Raising a lower bound with T1 and T2 operators, a few at a time: the π electrons of oxazole with its C1–H6 bond stretched to 1.20 Å

Oxazole (C₃H₃NO, SMILES c1cocn1, with its heavy atoms numbered from the left), with its C1–H6 bond stretched from 1.07 to 1.20 Å. Bond lengths in Å: C1–C2 1.36; C4–N 1.29. We keep 6 electrons in 5 atom-centred combinations of RHF/6-31G orbitals, and freeze the other 30. They are 1 = p(C1), 2 = p(C2), 3 = p(O), 4 = p(C4), 5 = p(N).

Let a_p and b_p remove an up and a down electron from orbital p, and E_pq = a_p†a_q + b_p†b_q. Then H = Σ h_pq E_pq + ½ Σ (pq|rs) (E_pq E_rs − δ_qr E_ps) is defined by these rounded integrals, with h_pq = h_qp and (pq|rs) = (qp|rs) = (rs|pq). Any others are set to zero. That can drop small repulsion integrals, apart from their mean field, which we add to h. With that and the rounding, this H is only a model of the active space. Energies are in millihartree.
h11 = −1767, h22 = −1860, h33 = −2372, h44 = −1900, h55 = −1888, h12 = −128, h13 = −6, h14 = −10, h15 = −126, h23 = −114, h24 = −25, h25 = −2, h34 = −118, h35 = −2, h45 = −140
(11|11) = 626, (11|22) = 328, (11|33) = 225, (11|44) = 229, (11|55) = 334, (22|22) = 627, (22|33) = 339, (22|44) = 226, (22|55) = 221, (33|33) = 824, (33|44) = 342, (33|55) = 226, (44|44) = 632, (44|55) = 349, (55|55) = 744
(12|12) = 5, (15|15) = 4, (23|23) = 3, (34|34) = 3, (45|45) = 5
(11|12) = −10, (11|13) = 5, (11|15) = −7, (11|23) = −2, (11|24) = 2, (11|25) = 2, (11|35) = 2, (22|12) = −10, (22|13) = 2, (22|15) = −3, (22|23) = −3, (22|24) = 3, (22|25) = 3, (33|12) = −4, (33|13) = 5, (33|23) = −11, (33|24) = 5, (33|34) = −12, (33|35) = 6, (33|45) = −5, (44|13) = 2, (44|24) = 3, (44|25) = 2, (44|34) = −3, (44|45) = −9, (55|12) = −4, (55|14) = 4, (55|15) = −11, (55|24) = 2, (55|25) = 4, (55|34) = −4, (55|35) = 7, (55|45) = −14

E₀ is the lowest energy of this finite-basis H for 6 electrons with total spin 0. ⟨H⟩ is linear in the moments γ_pq = ⟨E_pq⟩ and Γ(pq|rs) = ⟨E_pq E_rs⟩ − δ_qr γ_ps, the spin-free one- and two-electron reduced density matrices (RDMs). As H is real, we can take the state to be real, with γ_pq = γ_qp and Γ(pq|rs) = Γ(rs|pq) = Γ(qp|sr). Minimizing ⟨H⟩ over all values of the moments that meet a chosen set of necessary conditions is a semidefinite program, and gives a lower bound (the variational 2-RDM method, or bootstrap).

Our operators are the excitations E_pq, the triplet excitations M_pq = √6 b_p†a_q, the singlet pairs S_pq = b_q a_p + b_p a_q, the triplet pairs T_pq = √6 a_q a_p, the hole pairs S† and T†, and c_p = √2 a_p and c†. The square roots only clear fractions. Averaging a state over all directions of its spin leaves γ and Γ unchanged, so we always do so, for trial states too. Then γ and Γ determine the averages of our operators' products, through ⟨a_p†a_q⟩ = γ_pq/2, ⟨a_p†b_r†b_s a_q⟩ = [2Γ(pq|rs) + Γ(ps|rq)]/6 and ⟨a_p†a_r†a_s a_q⟩ = [Γ(pq|rs) − Γ(ps|rq)]/6, and the same with a and b exchanged.

The N-representability conditions that we impose are:
- Sum rules, two for the number of electrons and one for the total spin: Σ γ_pp = 6, Σ_r Γ(pq|rr) = 5γ_pq and Σ_r Γ(pr|rq) = −γ_pq.
- The square O†O has ⟨O†O⟩ ≥ 0 for every real combination O of the operators in a chosen basis, so that their moment matrix ⟨A†B⟩ is positive semidefinite. It has a block for each type of operator, and the constant 1 counts as type E. Complete blocks give the P (S, T), Q (S†, T†) and G (E, M) conditions.

For a cubic operator O, the three-body terms cancel in the anticommutator {O†, O} = O†O + OO†, which we take as its square. So ⟨{O†, O}⟩ ≥ 0 is one more condition on the same moments (Erdahl). Cubic operators in the basis get blocks of their own, with entries ⟨{A†, B}⟩. The blocks Ec and Ma hold the products E_pq c_r (spin 1/2) and M_pq a_r (spin 3/2), and if complete they give the T2 condition. Sc and Ta hold S_pq c_r (spin 1/2) and T_pq a_r (spin 3/2), and give T1. Not all are independent, as S_pq c_r + S_qr c_p + S_rp c_q = 0. As in the T2′ condition, block Ec can also take linear operators L′ and L″, through ⟨(O + L′)†(O + L′) + (O + L″)(O + L″)†⟩ ≥ 0.

This H is small enough to diagonalize, so we do that first. To make a trial state, we take the main kets of the exact lowest state, and optimize and round their amplitudes. This trial state, which we don't normalize, gives an upper bound. In its kets, pq creates the singlet pair a_p†b_q† + a_q†b_p†, and pp creates a_p†b_p†.
ψ = 200|12 33 45⟩ + 182|12 33 55⟩ + 163|11 33 45⟩ + 136|22 33 55⟩ + 133|22 33 45⟩ + 116|12 33 44⟩ + 104|11 33 55⟩ + 103|11 33 44⟩ + 89|22 34 55⟩ − 87|24 33 55⟩ − 79|11 24 33⟩ − 72|11 25 33⟩ + 70|11 23 44⟩ + 70|12 34 55⟩ − 70|22 35 44⟩ − 69|12 35 44⟩ + 63|15 22 33⟩ − 62|13 22 45⟩ − 62|14 33 55⟩ − 60|13 22 44⟩ − 60|15 24 33⟩ + 56|11 23 45⟩ + 56|22 33 44⟩ + 50|15 22 34⟩ + 50|15 33 44⟩ − 49|13 22 55⟩ − 48|11 35 44⟩ + 46|25 33 44⟩ + 45|14 22 33⟩ + 40|15 23 44⟩ + 35|11 34 55⟩ + 33|15 22 44⟩ − 32|11 25 34⟩ + 31|11 23 55⟩ + 30|11 22 34⟩ + 30|23 44 55⟩ − 24|14 23 55⟩ + 24|22 44 55⟩ + 20|11 22 44⟩ − 17|11 25 44⟩ + 17|12 44 55⟩ − 17|14 22 55⟩ + 16|11 22 33⟩ + 16|11 22 35⟩ + 15|13 44 55⟩ + 14|11 22 45⟩ + 12|33 44 55⟩ + 7|11 24 55⟩ + 6|11 44 55⟩
Its energy is U ≈ −7941.539, and its correlation energy, counted from the determinant of its most occupied natural orbitals, is 59. The orbitals hold 1.06, 1.08, 1.72, 1.00 and 1.14 electrons. By the gap we mean U minus the lower bound, and by a gain or loss a rise or fall of the lower bound. We also use E₀ to judge our progress and decide when to stop.

We start with every linear and quadratic operator in the basis. The bound is then −7945.66.

At each step we look for single operators or small groups that would rule out the current minimizer, and shortlist them, mainly by cheap estimates that use ψ. We try each candidate by solving again, and keep the one that raises the bound most per operator. Those that we show or work through are picked afterwards: the winner, and a sample that favours large gains and violations. Choices are made before rounding, and ties or very near ties are broken arbitrarily. Gains, losses and computed bounds follow from the rounded gaps, so a very small gain or loss shows as zero. Moments, matrix entries, weights and other diagnostics are each rounded from unrounded values, so they can disagree in the last digits, or show as zero when small. Numbers are computed in floating point unless they are called proved. Proved bounds are rounded outwards, and the windows between them come from the printed numbers, as do percentages. By the minimizer we mean the optimal moments, taken near their analytic centre if they aren't unique.

The dual solution is a certificate: it writes ⟨H⟩ as the bound plus nonnegative terms, such as weighted squares. A term's slack is its value in ψ, so the slacks add up to the gap and show where the bound, or ψ, falls short. In a tight certificate, an operator's square can therefore have a large weight only if the operator nearly annihilates ψ. A certificate's split into squares isn't unique, so squares that we quote in different places can come from different splits.

Step 1. The gap is 4.12.
Terms with most slack, taking at most one from each block: the square of S11† − 0.96 S55† − 0.76 S25† + 0.62 S14† + … with weight 19 has 0.6; the square of E22 − 0.87 E44 − 0.47 E55 + 0.38 E11 + … with weight 73 has 0.6; the square of M22 + 0.91 M31 + 0.84 M44 + 0.8 M11 + … with weight 7.8 has 0.37.
We find no single operator or small group that rules out the minimizer.
A larger group can help where its members can't. So when progress is slow, we may also add many of a block's operators at once, and repeatedly drop those that the certificate needs least. Of the groups along the way that are small enough for one step (never over 14) and keep over 15% of the gain that the pruning starts with, we take the one that gains most per operator. Blocks that are hardly violated or lack fewer than four operators are left out. A dash means that the operators added gain too little to be worth pruning, or that pruning left no such group. In block Ec the pruning starts from only 64 of the missing operators.
block | lowest eigenvalue if complete | missing operators | gain from all | group left by pruning | its gain | per operator
Ec | −0.050 | 135 | 4.02 | – | – | –
Ma | −0.042 | 50 | 3.75 | M11a5, M14a5, M21a5, M23a5, M24a5, M32a5, M41a2, M41a3, M41a5, M42a5, M51a2, M51a5, M52a4, M54a5 | 0.79 | 0.056
Sc | −0.051 | 50 | 3.54 | – | – | –
We keep M11a5, M14a5, M21a5, M23a5, M24a5, M32a5, M41a2, M41a3, M41a5, M42a5, M51a2, M51a5, M52a4 and M54a5.

If a square averages to −v at the minimizer, forcing it up to zero should raise the bound by about kv²/2, where k is its stiffness. A new operator often gains more than that, since it allows other squares too. One extra solve gives the stiffness of every square: 1/k = gᵀ(∇²Φ)⁻¹g, where g is the gradient of that average with respect to the independent moments, and Φ = −μ Σ log det is the interior-point solver's barrier, summed over the blocks and scalar inequalities, at the central path's point with μ = gap/200.

Step 2. The gap is 3.33. We try 41 candidates, and show 7.
add | lowest eigenvector of the enlarged matrix | eigenvalue −v | eigenvector's square in ψ | k | kv²/2 | gain
M13a5 | 0.6 M24a5 + 0.3 M41a2 − 0.3 M23a5 − 0.2 M13a5 + … | −0.0044 | 0.0080 | 6000 | 0.06 | 0.08
M22a4 | 0.4 M24a5 − 0.4 M51a2 + 0.4 M41a2 + 0.09 M22a4 + … | −0.0016 | 0.0059 | 16000 | 0.02 | 0.04
M43a5 | 0.7 M24a5 − 0.3 M54a5 − 0.3 M41a2 − 0.2 M43a5 + … | −0.0051 | 0.0076 | 9700 | 0.13 | 0.18
M44a5 | 0.6 M24a5 − 0.5 M44a5 − 0.4 M41a5 − 0.3 M54a5 + … | −0.0061 | 0.0094 | 3500 | 0.07 | 0.11
M51a3 | 0.6 M51a2 + 0.5 M24a5 + 0.4 M21a5 − 0.2 M51a3 + … | −0.0034 | 0.0059 | 12000 | 0.07 | 0.11
M52a5 | 0.5 M41a2 − 0.4 M42a5 − 0.4 M24a5 − 0.2 M52a5 + … | −0.0089 | 0.0076 | 6700 | 0.27 | 0.30
M53a5 | 0.7 M24a5 − 0.4 M54a5 + 0.4 M21a5 + 0.2 M53a5 + … | −0.0078 | 0.0045 | 6200 | 0.19 | 0.25
We keep M52a5, which takes two electrons from p(C2) and p(N) and puts one into p(N). To see why M41a2 and M52a5 go together, note that M41a2|11 25 33⟩ = −M52a5|12 33 45⟩. These kets have amplitudes −72 and 200 in ψ, so they cancel in M41a2 − 0.36 M52a5. Its square averages to 0.20 in ψ, against 0.36 for M41a2 alone. The new certificate has M52a5 in the square of M41a2 − 0.97 M24a5 + 0.51 M41a5 − 0.28 M52a5 + …, with weight 17.

Step 3. The gap is 3.03. We try 40 candidates, and show 8.
Terms with most slack: the square of S25† − 0.92 S11† + 0.61 S22† − 0.48 S14† + … with weight 16 has 0.38; the square of M41a2 − 0.77 M24a5 − 0.56 M21a5 + 0.39 M41a5 + … with weight 33 has 0.37; the square of E55 + 0.97 E11 + 0.39 E44 − 2.51 + … with weight 95 has 0.32.
add | eigenvector | −v | in ψ | k | kv²/2 | gain
M11a4 | 0.6 M24a5 + 0.4 M21a5 − 0.3 M41a2 − 0.08 M11a4 + … | −0.00058 | 0.0058 | 23000 | <0.01 | 0.02
M53a5 | 0.7 M24a5 − 0.4 M54a5 + 0.4 M21a5 + 0.2 M53a5 + … | −0.0050 | 0.0037 | 7600 | 0.10 | 0.17
M12a5 | 0.5 M41a2 − 0.5 M51a2 − 0.3 M24a5 + 0.3 M12a5 + … | −0.0048 | 0.0057 | 7800 | 0.09 | 0.17
M13a5 | 0.5 M24a5 + 0.4 M42a5 + 0.3 M14a5 − 0.2 M13a5 + … | −0.0029 | 0.0071 | 6200 | 0.03 | 0.04
M21a2, M32a3 | 0.5 M21a2 − 0.4 M24a5 − 0.4 M42a5 − 0.3 M51a5 + … | −0.010 | 0.0074 | 3900 | 0.20 | 0.29
M22a3 | 0.6 M41a2 − 0.5 M24a5 − 0.3 M21a5 + 0.03 M22a3 + … | −0.0010 | 0.0040 | 110000 | 0.06 | 0.08
M22a5 | 0.6 M11a5 − 0.4 M41a5 + 0.4 M22a5 − 0.3 M41a2 + … | −0.0053 | 0.0029 | 6000 | 0.08 | 0.10
M33a4 | 0.6 M41a2 − 0.4 M24a5 + 0.3 M54a5 − 0.1 M33a4 + … | −0.0021 | 0.0035 | 42000 | 0.09 | 0.13
We keep M53a5, which takes two electrons from p(O) and p(N) and puts one into p(N).

Step 4. The gap is 2.862. We try 39 candidates, and show 6.
Gains from some candidates: M21a2, M21a4 and M31a4 → 0.342; M21a2, M21a4, M31a4 and M44a5 → 0.505; M21a2 and M32a3 → 0.204; M32a3 → 0.045; M34a5 → 0.012; M51a4 → 0.061.
We again add many operators at once and prune them. In block Ec the pruning starts from only 64 of the missing operators.
block | lowest eigenvalue if complete | missing operators | gain from all | group left by pruning | its gain | per operator
Ec | −0.026 | 135 | 2.762 | – | – | –
Ma | −0.031 | 34 | 2.488 | M21a4, M31a3, M31a5, M34a5, M44a5, M51a4 | 0.899 | 0.150
Sc | −0.040 | 50 | 2.286 | S11c2, S11c4, S11c5, S22c1, S22c5, S25c1, S33c2, S34c1, S35c1, S35c2, S44c5, S55c1, S55c2, S55c4 | 0.520 | 0.037
We keep M21a4, M31a3, M31a5, M34a5, M44a5 and M51a4.

Step 5. The gap is 1.963. We try 33 candidates, and show 9.
Terms with most slack: the square of M41a2 − 0.47 M34a5 − 0.38 M41a3 + 0.38 M14a5 + … with weight 28 has 0.28; the square of E11 + 0.39 E55 + 0.33 E32 − 1.73 + … with weight 119 has 0.27; the square of M45 + 0.72 M55 − 0.69 M54 + 0.63 M12 + … with weight 10 has 0.15.
add | eigenvector | −v | in ψ | k | kv²/2 | gain
M11a4 | 0.5 M44a5 + 0.4 M24a5 + 0.4 M54a5 − 0.2 M11a4 + … | −0.0033 | 0.0019 | 15000 | 0.082 | 0.106
M12a4 | 0.4 M24a5 − 0.4 M41a2 − 0.4 M14a5 + 0.3 M12a4 + … | −0.0048 | 0.0028 | 7900 | 0.091 | 0.142
M12a4, M13a4 | 0.5 M34a5 − 0.4 M12a4 − 0.3 M21a4 + 0.3 M41a2 + … | −0.0080 | 0.0019 | 5100 | 0.16 | 0.310
M12a5 | 0.6 M51a2 − 0.4 M12a5 + 0.3 M44a5 − 0.3 M41a2 + … | −0.0053 | 0.0033 | 5500 | 0.077 | 0.128
M12a5, M22a5 | 0.5 M11a5 − 0.4 M51a2 + 0.4 M12a5 + 0.3 M22a5 + … | −0.0089 | 0.0027 | 5000 | 0.20 | 0.308
M12a5, M33a5 | 0.5 M33a5 + 0.4 M51a2 − 0.4 M12a5 + 0.4 M44a5 + … | −0.010 | 0.0030 | 4300 | 0.22 | 0.308
M33a5 | 0.5 M44a5 + 0.5 M33a5 + 0.3 M41a2 + 0.3 M41a5 + … | −0.0042 | 0.0025 | 8500 | 0.075 | 0.111
M42a4 | 0.6 M41a2 + 0.4 M41a5 + 0.3 M51a4 + 0.2 M42a4 + … | −0.0011 | 0.0039 | 23000 | 0.014 | 0.034
M43a5 | 0.6 M44a5 − 0.5 M34a5 − 0.4 M43a5 + 0.3 M41a5 + … | −0.0054 | 0.0025 | 4800 | 0.070 | 0.112
We keep M12a4 and M13a4. Note that M14a5|12 34 55⟩ = M13a4|12 33 45⟩. These kets have amplitudes 70 and 200 in ψ, so they cancel in M14a5 − 0.35 M13a4. Its square averages to 0.23 in ψ, against 0.42 for M14a5 alone.

Step 6. The gap is 1.653. We try 31 candidates, and show 10.
Slack in each block or other part of the certificate, leaving out any that rounds to zero: E 0.52, M 0.16, S 0.08, S† 0.26, T† 0.10, Ma 0.53.
add | eigenvector | −v | in ψ | k | kv²/2 | gain
M11a2 | 0.5 M51a4 + 0.5 M41a5 − 0.4 M31a3 + 0.3 M11a2 + … | −0.0026 | 0.0025 | 11000 | 0.037 | 0.070
M11a4 | 0.5 M44a5 + 0.4 M24a5 + 0.4 M54a5 − 0.2 M11a4 + … | −0.0042 | 0.0047 | 9200 | 0.081 | 0.107
M12a5, M21a2, M31a4, M33a5 | 0.4 M33a5 − 0.3 M12a5 + 0.3 M21a2 + 0.3 M14a5 + … | −0.012 | 0.0008 | 4200 | 0.30 | 0.535
M12a5, M31a2, M33a5 | 0.4 M44a5 + 0.4 M33a5 − 0.3 M31a2 + 0.3 M51a2 + … | −0.0091 | 0.0026 | 5700 | 0.24 | 0.355
M12a5, M33a5 | 0.5 M44a5 + 0.5 M33a5 + 0.3 M51a2 − 0.3 M12a5 + … | −0.0078 | 0.0022 | 4900 | 0.15 | 0.253
M31a2 | 0.6 M31a2 − 0.5 M41a2 − 0.3 M41a5 + 0.2 M31a5 + … | −0.0048 | 0.0034 | 7100 | 0.082 | 0.106
M31a4 | 0.4 M14a5 − 0.3 M42a5 − 0.3 M21a4 + 0.3 M31a4 + … | −0.0048 | 0.0023 | 9200 | 0.11 | 0.123
M32a3 | 0.5 M41a2 + 0.3 M31a3 − 0.3 M41a5 − 0.2 M32a3 + … | −0.0016 | 0.0033 | 13000 | 0.017 | 0.028
M32a4 | 0.8 M41a2 − 0.3 M41a3 + 0.2 M42a5 + 0.2 M32a4 + … | −0.0013 | 0.0046 | 30000 | 0.025 | 0.041
M51a3 | 0.5 M51a2 + 0.4 M41a2 − 0.3 M34a5 − 0.2 M51a3 + … | −0.0029 | 0.0038 | 6800 | 0.029 | 0.036
We keep M12a5, M21a2, M31a4 and M33a5.

Step 7. The gap is 1.118. We try 25 candidates, and show 6.
add | eigenvector | −v | in ψ | k | kv²/2 | gain
M11a4 | 0.5 M44a5 + 0.4 M24a5 + 0.3 M21a5 − 0.2 M11a4 + … | −0.0018 | 0.0010 | 11000 | 0.018 | 0.030
M12a3, M51a3 | 0.4 M31a3 + 0.4 M51a2 − 0.3 M34a5 − 0.3 M44a5 + … | −0.0040 | 0.0013 | 8500 | 0.068 | 0.136
M12a3, M53a4 | 0.5 M53a4 − 0.4 M31a3 − 0.3 M31a4 + 0.3 M12a3 + … | −0.0060 | 0.0018 | 4300 | 0.077 | 0.126
M13a5 | 0.4 M51a2 + 0.3 M44a5 − 0.3 M42a5 + 0.2 M13a5 + … | −0.0020 | 0.0015 | 17000 | 0.034 | 0.057
M31a2 | 0.5 M31a2 − 0.5 M41a2 − 0.3 M41a5 + 0.2 M54a5 + … | −0.0045 | 0.0014 | 8400 | 0.085 | 0.157
M51a3 | 0.4 M41a2 + 0.4 M24a5 − 0.3 M44a5 − 0.2 M51a3 + … | −0.0012 | 0.0019 | 24000 | 0.017 | 0.029
We keep M31a2, which takes two electrons from p(C1) and p(C2) and puts one into p(O). The new certificate has M31a2 in the square of M41a2 − 0.85 M31a2 − 0.68 M54a5 + 0.59 M41a5 + …, with weight 16, and its cross terms with M31a2 supply −81 of the coefficient −236 of γ34 in ⟨H⟩.

Step 8. The gap is 0.961. We try 24 candidates, and show 9.
add | eigenvector | −v | in ψ | k | kv²/2 | gain
M12a3 | 0.4 M42a5 + 0.4 M41a2 − 0.4 M31a2 + 0.2 M12a3 + … | −0.0020 | 0.00060 | 15000 | 0.030 | 0.057
M12a3, M13a5, M53a4 | 0.5 M53a4 − 0.3 M31a3 − 0.3 M14a5 − 0.3 M31a4 + … | −0.0057 | 0.0015 | 4900 | 0.080 | 0.159
M12a3, M32a4, M53a4 | 0.5 M31a3 − 0.5 M53a4 − 0.3 M12a3 + 0.3 M33a5 + … | −0.0064 | 0.0011 | 3500 | 0.072 | 0.138
M12a3, M51a3 | 0.4 M31a3 − 0.4 M42a5 + 0.3 M51a2 + 0.3 M31a2 + … | −0.0034 | 0.00070 | 14000 | 0.081 | 0.111
M12a3, M51a3, M53a4 | 0.4 M31a3 − 0.4 M53a4 − 0.3 M12a3 + 0.3 M51a2 + … | −0.0061 | 0.00092 | 5300 | 0.10 | 0.146
M12a3, M53a4 | 0.5 M53a4 − 0.4 M31a3 − 0.3 M31a4 + 0.3 M12a3 + … | −0.0049 | 0.0017 | 4600 | 0.055 | 0.103
M13a5 | 0.4 M51a2 + 0.4 M44a5 − 0.3 M41a2 + 0.2 M13a5 + … | −0.0019 | 0.0011 | 24000 | 0.043 | 0.068
M52a3 | 0.6 M51a2 − 0.4 M31a2 + 0.3 M52a4 − 0.2 M52a3 + … | −0.0021 | 0.0018 | 10000 | 0.022 | 0.032
M53a4 | 0.4 M31a2 + 0.4 M53a4 − 0.4 M14a5 + 0.3 M44a5 + … | −0.0023 | 0.0015 | 16000 | 0.042 | 0.069
We keep M53a4, which takes two electrons from p(O) and p(C4) and puts one into p(N). Note that M53a4|12 33 44⟩ = M53a5|12 33 45⟩. These kets have amplitudes 116 and 200 in ψ, so they cancel in M53a4 − 0.58 M53a5. Its square averages to 0.34 in ψ, against 0.61 for M53a4 alone. The new certificate has M53a4 in the square of M41a2 − 0.9 M31a2 + 0.73 M14a5 − 0.65 M53a4 + …, with weight 12.

Step 9. The gap is 0.892. We try 23 candidates, and show 6.
Slack by part: E 0.27, M 0.09, S 0.08, S† 0.18, T† 0.02, Ma 0.25.
Terms with most slack: the square of E55 + 0.78 E11 + 0.37 E34 − 2.09 + … with weight 103 has 0.17; the square of M14a5 + 0.96 M51a2 − 0.58 M41a2 − 0.56 M42a5 + … with weight 18 has 0.09; the square of M55 + 0.96 M45 − 0.95 M21 + 0.9 M31 + … with weight 5.3 has 0.08.
add | eigenvector | −v | in ψ | k | kv²/2 | gain
M12a3 | 0.4 M53a4 − 0.3 M31a3 − 0.3 M31a4 + 0.3 M12a3 + … | −0.0024 | 0.0015 | 5000 | 0.014 | 0.034
M12a3, M32a4 | 0.5 M31a3 − 0.4 M53a4 + 0.3 M33a5 − 0.3 M12a3 + … | −0.0040 | 0.0010 | 3200 | 0.026 | 0.069
M13a5 | 0.4 M51a2 + 0.3 M44a5 − 0.3 M42a5 + 0.2 M13a5 + … | −0.0018 | 0.00057 | 26000 | 0.042 | 0.061
M22a4, M42a3 | 0.3 M41a5 + 0.3 M31a2 + 0.3 M51a4 − 0.3 M51a2 + … | −0.0037 | 0.0018 | 13000 | 0.089 | 0.143
M33a4 | 0.5 M14a5 + 0.4 M51a2 + 0.3 M33a4 − 0.3 M53a4 + … | −0.0013 | 0.0015 | 19000 | 0.016 | 0.039
M42a3 | 0.5 M51a4 − 0.4 M44a5 + 0.4 M41a5 − 0.1 M42a3 + … | −0.0014 | 0.0014 | 18000 | 0.018 | 0.032
We keep M22a4 and M42a3.

In tables, O combines the new operators, and perhaps some already in the basis, so that its square has a negative average at the minimizer.

Steps 10 to 12, showing only what we keep:
step | gap | add | O | ⟨{O†, O}⟩ | in ψ | gain
10 | 0.749 | M43a4 | (no short one found with round coefficients and a sizeable violation) | – | – | 0.060
11 | 0.689 | M12a3 | (no short one found with round coefficients and a sizeable violation) | – | – | 0.043
12 | 0.646 | M23a4 | (no short one found with round coefficients and a sizeable violation) | – | – | 0.043

With 35 operators added, the bound is −7942.142 and the gap is 0.603. We stop here to keep the program small.

To judge what completing one block would gain, we can add up kv²/2 over the negative eigenvectors that it would have at the last minimizer:
block | lowest eigenvalue | Σ kv²/2 | gain
Ec | −0.0046 | 0.64 | 0.503
Ma | −0.0028 | 0.14 | 0.229
Sc | −0.0037 | 0.10 | 0.140
Ta | 0 | 0 | 0.000
Completing every cubic block would leave a gap of 0.098.

To see which of the first 11 choices still matter, we take each out of the final basis in turn:
operators | gain when added | loss if removed now
M11a5, M14a5, M21a5, M23a5, M24a5, M32a5, M41a2, M41a3, M41a5, M42a5, M51a2, M51a5, M52a4, M54a5 | 0.79 | 3.32
M52a5 | 0.30 | 0.135
M53a5 | 0.17 | 0.088
M21a4, M31a3, M31a5, M34a5, M44a5, M51a4 | 0.899 | 0.930
M12a4, M13a4 | 0.310 | 0.146
M12a5, M21a2, M31a4, M33a5 | 0.535 | 0.460
M31a2 | 0.157 | 0.116
M53a4 | 0.069 | 0.114
M22a4, M42a3 | 0.143 | 0.172
M43a4 | 0.060 | 0.074
M12a3 | 0.043 | 0.055

The sum-of-squares certificate for the conditions that we chose, rounded to rational numbers and verified in exact arithmetic, proves E₀ ≥ −7942.142. These are some of its main squares:
weight | operator | slack
28 | M24a5 + 0.53 M21a5 − 0.39 M54a5 + 0.37 M41a2 + … | 0.02
26 | M51a2 + 0.87 M14a5 − 0.59 M51a4 − 0.43 M53a4 + … | 0.04
20 | M41a2 − 0.58 M31a2 + 0.49 M41a5 − 0.41 M41a3 + … | 0.02
15 | M41a5 + 0.66 M51a4 − 0.63 M42a5 + 0.55 M31a4 + … | 0.05
13 | M44a5 + 0.75 M53a4 + 0.61 M21a2 − 0.5 M51a4 + … | 0.03
7.1 | M34a5 − 0.98 M12a4 − 0.88 M21a4 − 0.67 M42a5 + … | 0.03

With the trial state, we have proved −7942.142 ≤ E₀ ≤ −7941.538, a window of 0.604, or 1.0% of ψ's correlation energy. Our earlier diagonalization gave E₀ ≈ −7941.630, so the lower bound is off by 0.512 and the upper by 0.092.